Bazley against Temple for masses 3/2, 1 and 10 and charges −3/4, −1 and 6

In the 3D continuum (ħ = 1), three particles with masses 3/2, 1 and 10 and charges −3/4, −1 and 6 have
H = p₁²/3 + p₂²/2 + p₃²/20 + 3/(4r₁₂) − 9/(2r₁₃) − 6/r₂₃.
E is the bottom of the spectrum at zero total momentum.

Final and intermediate bounds are rounded outwards (lower ones down, upper ones up), with the masses around a fixed centre rounded up. Gaps come from the printed bounds.

1. Bazley's projection. Since p₃² = (p₁ + p₂)² = p₁²/10 − p₂²/9 + (10/9)(0.9p₁ + p₂)², the kinetic energy is at least that of masses 1.48 and 1.02 around a fixed centre. Without 3/(4r₁₂) the ground state is exp(−6.66r₁₃ − 6.12r₂₃), at −14.985 − 18.36 = −33.345, and the next level is 11.23875 higher. That alone gives E ≥ −33.345. The bare ground state has ⟨r₁₂⟩ = 3/13.32 + 3/12.24 − (3·6.66² + 7·6.66·6.12 + 3·6.12²)/(2·12.78³) ≤ 0.3432, so by Cauchy–Schwarz 3/(4r₁₂) is at least (3/4)/0.3432 times its projector. That lifts this one state and leaves the next level where it is.
E ≥ −33.345 + min((3/4)/0.3432, 11.23875) ≥ −31.160. It also shows that H's second level is at least −22.107.

2. Unscreened exponents. For ψ = exp(−5.87r₁₃ − 5.45r₂₃),
Hψ/ψ = −276983/9375 + 1/(3000r₁₃) − 0.005/r₂₃ + 3/(4r₁₂) − 3.19915·cos θ, with θ the angle at 3.
1/r₁₃ has mean and standard deviation 5.87, and 1/r₂₃ has 5.45; cos θ has mean 0 and variance 1/3. These are independent. Particle 2's cloud has the potential 1/r − (5.45 + 1/r)e^(−10.9r), and ⟨1/r₁₂²⟩ = ∫k dk/((1 + k²/137.8276)(1 + k²/118.81))².
⟨1/r₁₂⟩ = 5.87·5.45·(5.87² + 3·5.87·5.45 + 5.45²)/11.32³ ≈ 3.53166
⟨1/r₁₂²⟩ = 2·31.9915²·64.1594/4.7544² − 8·31.9915⁴·ln(5.87/5.45)/4.7544³ ≈ 21.2924, so Var(1/r₁₂) ≈ 8.8198
⟨1/(r₁₂r₁₃)⟩ = 5.87²·5.45·16.77/11.32² ≈ 24.5761, so their covariance is about 3.8453
⟨1/(r₁₂r₂₃)⟩ = 5.45²·5.87·17.19/11.32² ≈ 23.3891, so their covariance is about 4.1416
⟨cos θ/r₁₂⟩ = 31.9915²/11.32³ ≈ 0.70555
H's mean is −276983/9375 + (1/3000)·5.87 − 0.005·5.45 + (3/4)·3.53166, between −26.922 and −26.921, so E ≤ −26.921. Its variance, about ((1/3000)·5.87)² + (0.005·5.45)² + 3.19915²/3 + (9/16)·8.8198 + 0.0005·3.8453 − 0.0075·4.1416 − 4.798725·0.70555, is at most 4.959.
Temple's inequality, mean − variance/(second level − mean), gives E ≥ −26.922 − 4.959/(26.921 − 22.107) ≥ −27.953.

3. Screened exponents. For ψ = exp(−5.6r₁₃ − 5.2r₂₃),
Hψ/ψ = −2017/75 − 31/(150r₁₃) − 0.28/r₂₃ + 3/(4r₁₂) − 2.912·cos θ.
1/r₁₃ has mean and standard deviation 5.6, and 1/r₂₃ has 5.2.
⟨1/r₁₂⟩ = 5.6·5.2·(5.6² + 3·5.6·5.2 + 5.2²)/10.8³ ≈ 3.369446
⟨1/r₁₂²⟩ = 2·29.12²·58.4/4.32² − 8·29.12⁴·ln(5.6/5.2)/4.32³ ≈ 19.38138, so Var(1/r₁₂) ≈ 8.0282
⟨1/(r₁₂r₁₃)⟩ = 5.6²·5.2·16/10.8² ≈ 22.36927, so their covariance is about 3.5004
⟨1/(r₁₂r₂₃)⟩ = 5.2²·5.6·16.4/10.8² ≈ 21.29075, so their covariance is about 3.7696
⟨cos θ/r₁₂⟩ = 29.12²/10.8³ ≈ 0.67315
H's mean is −2017/75 − (31/150)·5.6 − 0.28·5.2 + (3/4)·3.369446, between −26.980 and −26.979, so E ≤ −26.979. Its variance, about ((31/150)·5.6)² + (0.28·5.2)² + 2.912²/3 + (9/16)·8.0282 − 0.31·3.5004 − 0.42·3.7696 − 4.368·0.67315, is at most 5.194.
Temple's inequality gives E ≥ −26.980 − 5.194/(26.979 − 22.107) ≥ −28.047.

4. Retuned exponents, aimed at Temple's bound. For ψ = exp(−5.75r₁₃ − 5.35r₂₃),
Hψ/ψ = −85249/3000 − 11/(120r₁₃) − 0.115/r₂₃ + 3/(4r₁₂) − 3.07625·cos θ.
1/r₁₃ has mean and standard deviation 5.75, and 1/r₂₃ has 5.35.
⟨1/r₁₂⟩ = 5.75·5.35·(5.75² + 3·5.75·5.35 + 5.35²)/11.1³ ≈ 3.46335
⟨1/r₁₂²⟩ = 2·30.7625²·61.685/4.44² − 8·30.7625⁴·ln(5.75/5.35)/4.44³ ≈ 20.4764, so Var(1/r₁₂) ≈ 8.4816
⟨1/(r₁₂r₁₃)⟩ = 5.75²·5.35·16.45/11.1² ≈ 23.6162, so their covariance is about 3.7019
⟨1/(r₁₂r₂₃)⟩ = 5.35²·5.75·16.85/11.1² ≈ 22.5076, so their covariance is about 3.9787
⟨cos θ/r₁₂⟩ = 30.7625²/11.1³ ≈ 0.69195
H's mean is −85249/3000 − (11/120)·5.75 − 0.115·5.35 + (3/4)·3.46335, between −26.962 and −26.961, so E ≤ −26.961. Its variance, about ((11/120)·5.75)² + (0.115·5.35)² + 3.07625²/3 + (9/16)·8.4816 − 0.1375·3.7019 − 0.1725·3.9787 − 4.614375·0.69195, is at most 4.194.
Temple's inequality gives E ≥ −26.962 − 4.194/(26.961 − 22.107) ≥ −27.827.

Result: −27.827 ≤ E ≤ −26.979. Relative to the trial state's total binding, 26.979, the gaps are 23.6% (no repulsion), 15.5% (Bazley), 3.6% (Temple, unscreened exponents), 4.0% (Temple, screened exponents) and 3.1% (Temple, retuned exponents). A large basis gives −27.023 (uncertified), 0.804 above the lower bound and 0.044 below the upper. By Eckart's inequality, the ground state's weight in exp(−5.6r₁₃ − 5.2r₂₃) is at least (26.979 − 22.107)/(27.827 − 22.107) ≥ 0.85.

Second case. Three particles with masses 3/2, 1 and 10 and charges −3/2, −1 and 6 have
H = p₁²/3 + p₂²/2 + p₃²/20 + 3/(2r₁₂) − 9/r₁₃ − 6/r₂₃.

1. Bazley's projection. Since p₃² = (p₁ + p₂)² = p₁²/2 − p₂² + 2((1/2)p₁ + p₂)², the kinetic energy is at least that of masses 1.40 and 10/9 around a fixed centre. Without 3/(2r₁₂) the ground state is exp(−12.6r₁₃ − 20r₂₃/3), at −56.7 − 20 = −76.7, and the next level is 15 higher. That alone gives E ≥ −76.7. The bare ground state has ⟨r₁₂⟩ = 3/25.2 + 3/(40/3) − (3·12.6² + 7·12.6·(20/3) + 3·(20/3)²)/(2·(289/15)³) ≤ 0.2604, so by Cauchy–Schwarz 3/(2r₁₂) is at least (3/2)/0.2604 times its projector.
E ≥ −76.7 + min((3/2)/0.2604, 15) ≥ −70.940. It also shows that H's second level is at least −61.7.

2. Unscreened exponents. For ψ = exp(−11.7r₁₃ − 5.45r₂₃),
Hψ/ψ = −68.810875 − 0.03/r₁₃ − 0.005/r₂₃ + 3/(2r₁₂) − 6.3765·cos θ, with θ the angle at 3.
1/r₁₃ has mean and standard deviation 11.7, and 1/r₂₃ has 5.45; cos θ has mean 0 and variance 1/3. These are independent. Particle 2's cloud has the potential 1/r − (5.45 + 1/r)e^(−10.9r), and ⟨1/r₁₂²⟩ = ∫k dk/((1 + k²/547.56)(1 + k²/118.81))².
⟨1/r₁₂⟩ = 11.7·5.45·(11.7² + 3·11.7·5.45 + 5.45²)/17.15³ ≈ 4.524145
⟨1/r₁₂²⟩ = 2·63.765²·166.5925/107.1875² − 8·63.765⁴·ln(11.7/5.45)/107.1875³ ≈ 35.86559, so Var(1/r₁₂) ≈ 15.398
⟨1/(r₁₂r₁₃)⟩ = 11.7²·5.45·22.6/17.15² ≈ 57.32557, so their covariance is about 4.3931
⟨1/(r₁₂r₂₃)⟩ = 5.45²·11.7·28.85/17.15² ≈ 34.08760, so their covariance is about 9.4310
⟨cos θ/r₁₂⟩ = 63.765²/17.15³ ≈ 0.80607
H's mean is −68.810875 − 0.03·11.7 − 0.005·5.45 + (3/2)·4.524145, between −62.403 and −62.402, so E ≤ −62.402. Its variance, about (0.03·11.7)² + (0.005·5.45)² + 6.3765²/3 + (9/4)·15.398 − 0.09·4.3931 − 0.015·9.4310 − 19.1295·0.80607, is at most 32.37.
Temple's inequality, mean − variance/(second level − mean), gives E ≥ −62.403 − 32.37/(62.402 − 61.7) ≥ −108.515.

3. Screened exponents. For ψ = exp(−11.6r₁₃ − 4.5r₂₃),
Hψ/ψ = −376313/6000 − 8/(75r₁₃) − 1.05/r₂₃ + 3/(2r₁₂) − 5.22·cos θ.
1/r₁₃ has mean and standard deviation 11.6, and 1/r₂₃ has 4.5.
⟨1/r₁₂⟩ = 11.6·4.5·(11.6² + 3·11.6·4.5 + 4.5²)/16.1³ ≈ 3.895161
⟨1/r₁₂²⟩ = 2·52.2²·154.81/114.31² − 8·52.2⁴·ln(11.6/4.5)/114.31³ ≈ 26.90949, so Var(1/r₁₂) ≈ 11.737
⟨1/(r₁₂r₁₃)⟩ = 11.6²·4.5·20.6/16.1² ≈ 48.12203, so their covariance is about 2.9382
⟨1/(r₁₂r₂₃)⟩ = 4.5²·11.6·27.7/16.1² ≈ 25.10216, so their covariance is about 7.5739
⟨cos θ/r₁₂⟩ = 52.2²/16.1³ ≈ 0.65293
H's mean is −376313/6000 − (8/75)·11.6 − 1.05·4.5 + (3/2)·3.895161, between −62.839 and −62.838, so E ≤ −62.838. Its variance, about ((8/75)·11.6)² + (1.05·4.5)² + 5.22²/3 + (9/4)·11.737 − 0.32·2.9382 − 3.15·7.5739 − 15.66·0.65293, is at most 24.33.
Temple's inequality gives E ≥ −62.839 − 24.33/(62.838 − 61.7) ≥ −84.219.

4. Retuned exponents, aimed at Temple's bound. For ψ = exp(−11.68r₁₃ − 4.73r₂₃),
Hψ/ψ = −38760209/600000 − 17/(375r₁₃) − 0.797/r₂₃ + 3/(2r₁₂) − 5.52464·cos θ.
1/r₁₃ has mean and standard deviation 11.68, and 1/r₂₃ has 4.73.
⟨1/r₁₂⟩ = 11.68·4.73·(11.68² + 3·11.68·4.73 + 4.73²)/16.41³ ≈ 4.057319
⟨1/r₁₂²⟩ = 2·55.2464²·158.7953/114.0495² − 8·55.2464⁴·ln(11.68/4.73)/114.0495³ ≈ 29.11065, so Var(1/r₁₂) ≈ 12.649
⟨1/(r₁₂r₁₃)⟩ = 11.68²·4.73·21.14/16.41² ≈ 50.65644, so their covariance is about 3.2670
⟨1/(r₁₂r₂₃)⟩ = 4.73²·11.68·28.09/16.41² ≈ 27.25836, so their covariance is about 8.0672
⟨cos θ/r₁₂⟩ = 55.2464²/16.41³ ≈ 0.69069
H's mean is −38760209/600000 − (17/375)·11.68 − 0.797·4.73 + (3/2)·4.057319, between −62.814 and −62.813, so E ≤ −62.813. Its variance, about ((17/375)·11.68)² + (0.797·4.73)² + 5.52464²/3 + (9/4)·12.649 − 0.136·3.2670 − 2.391·8.0672 − 16.57392·0.69069, is at most 21.95.
Temple's inequality gives E ≥ −62.814 − 21.95/(62.813 − 61.7) ≥ −82.536.

Result: −70.940 ≤ E ≤ −62.838. Relative to the trial state's total binding, 62.838, the gaps are 22.1% (no repulsion), 12.9% (Bazley), 72.7% (Temple, unscreened exponents), 34.0% (Temple, screened exponents) and 31.3% (Temple, retuned exponents). A large basis gives −62.918 (uncertified). By Eckart's inequality, the ground state's weight in exp(−11.6r₁₃ − 4.5r₂₃) is at least (62.838 − 61.7)/(70.940 − 61.7) ≥ 0.12.